Quantum bond vibrations in an acyclic C₁₃H₁₅ skeleton

In a Su–Schrieffer–Heeger model without Coulomb terms, 13 π electrons in all, each of spin ½, move on 13 carbon atoms, bonded along 1–2–3–4–5–6–7–8–9, 4–11–12, 5–10, 11–13. The one-electron matrix h has −t on each of the 12 bonds, and each t is the coordinate of its own untruncated oscillator, with the potential (t − 1)²/κ and the quantum ω. In units of an unstrained bond's hopping, κ = 1 and ω = 0.05. Enclose the ground energy E, counted from the free oscillators' zero-point energy.

Bounds are rounded outwards (lower ones down, upper ones up), and both terms of a bond's energy are rounded so as to lower it. The tables' gaps come from the printed numbers.

At t = 1, det(x + h) = x(x² − 2)(x¹⁰ − 10x⁸ + 32x⁶ − 37x⁴ + 12x² − 1). The occupied Hückel levels are −2.223, −1.718, −1.414, −1.288, −0.565, −0.360, 0, the last singly, which give −15.136. A Lewis structure that doubles 1–2, 3–4, 5–10, 6–7, 8–9, 11–13, at t = 2, gives E ≤ −6·3 = −18.

At any geometry the electrons' energy is at least −tr|X|, with X = h − μ, and tr|X| ≤ tr(A + XA⁻¹X)/2 for every matrix A > 0. That is quadratic in the t's, so H lies above a set of softened harmonic oscillators. For μ = 0 and a diagonal A, each atom adds −A/2. A bond gains −ct², with c the mean of 1/A on its two atoms, and its ground energy is −c/(1 − κc) + (ω/2)(√(1 − κc) − 1).
A = 2.4, as in McClelland's bound, gives E ≥ −13·1.2 − 12(0.7143 + 0.006) = −24.2436. Better, take A = 1.8 on the five atoms with one bond, 2.4 on the five atoms with two bonds and 2.9 on the three atoms with three bonds:
two bonds of type 1–2: c = 35/72, 1 − κc = 37/72, energy −0.946 − 0.0071
three bonds of type 1–3: c = 235/522, 1 − κc = 287/522, energy −0.8189 − 0.0065
three bonds of type 2–2: c = 5/12, 1 − κc = 7/12, energy −0.7143 − 0.006
two bonds of type 2–3: c = 265/696, 1 − κc = 431/696, energy −0.6149 − 0.0054
two bonds of type 3–3: c = 10/29, 1 − κc = 19/29, energy −0.5264 − 0.0048
So E ≥ −(5·1.8 + 5·2.4 + 3·2.9)/2 − 2·0.9531 − 3·0.8254 − 3·0.7203 − 2·0.6203 − 2·0.5312 = −23.6963.

From above, relaxing the bonds to t = 1 + κp, with p the bond order, moves the levels to −3.41, −2.83, −2.37, −2.20, −1.26, −0.92, 0, at an elastic cost of 5.494. From the unrounded levels, that determinant gives E ≤ −20.469, and mixing in states with one phonon and one electron–hole pair gives E ≤ −20.490 (30 ms). The tables give upper minus lower bound relative to the upper bound's gain over Hückel, here 5.354. The choice A = |X|, with μ at the Fermi level, makes the inequality exact at one geometry, but here μ lies on the half-filled level, so |X| is singular. The first two rows are worked above, and the last bound is a separate certificate with a full matrix A.
A | E ≥ | gap
a number | −24.2436 | 70%
by number of bonds | −23.6963 | 60%
optimized (0.3 s) | −20.898 | 7.6%

The optimized A leaves frequencies of 0.03, 0.51, 0.53, 0.56, 0.61, 0.64, 0.67, 0.71, 0.76, 0.77, 0.79, 0.80 times ω. Against the determinant it loses 0.429, 73% of that in the potential's minimum and 27% in zero-point energy, while the phonon admixture gains 0.021. Uncertified:
bonds | relaxed t | mean t in the lower bound
1–2 | 1.93 | 1.92
2–3 | 1.36 | 1.37
3–4 | 1.85 | 1.84
4–5 | 1.31 | 1.32
4–11 | 1.29 | 1.29
5–6 | 1.33 | 1.33
5–10, 6–7 | 1.89 | 1.88
7–8 | 1.35 | 1.35
8–9 | 1.94 | 1.93
11–12 | 1.68 | 1.66
11–13 | 1.68 | 1.67

one change | range of relaxed t | E ≥, optimized A | E ≤ | gap
ω = 0.03 | as above | −20.852 | −20.482 | 6.9%
ω = 0.3 | as above | −21.458 | −20.587 | 16%
ω = 0.5 | as above | −21.882 | −20.653 | 22%
ω = 1 | as above | −22.872 | −20.788 | 37%
κ = 0.1 | 1.04 to 1.09 | −15.713 | −15.656 | 11%
κ = 0.2 | 1.07 to 1.18 | −16.276 | −16.180 | 9.2%
κ = 0.3 | 1.10 to 1.27 | −16.842 | −16.707 | 8.6%
κ = 1.2 | 1.33 to 2.13 | −22.085 | −21.596 | 7.6%
κ = 1.5 | 1.39 to 2.43 | −23.885 | −23.272 | 7.5%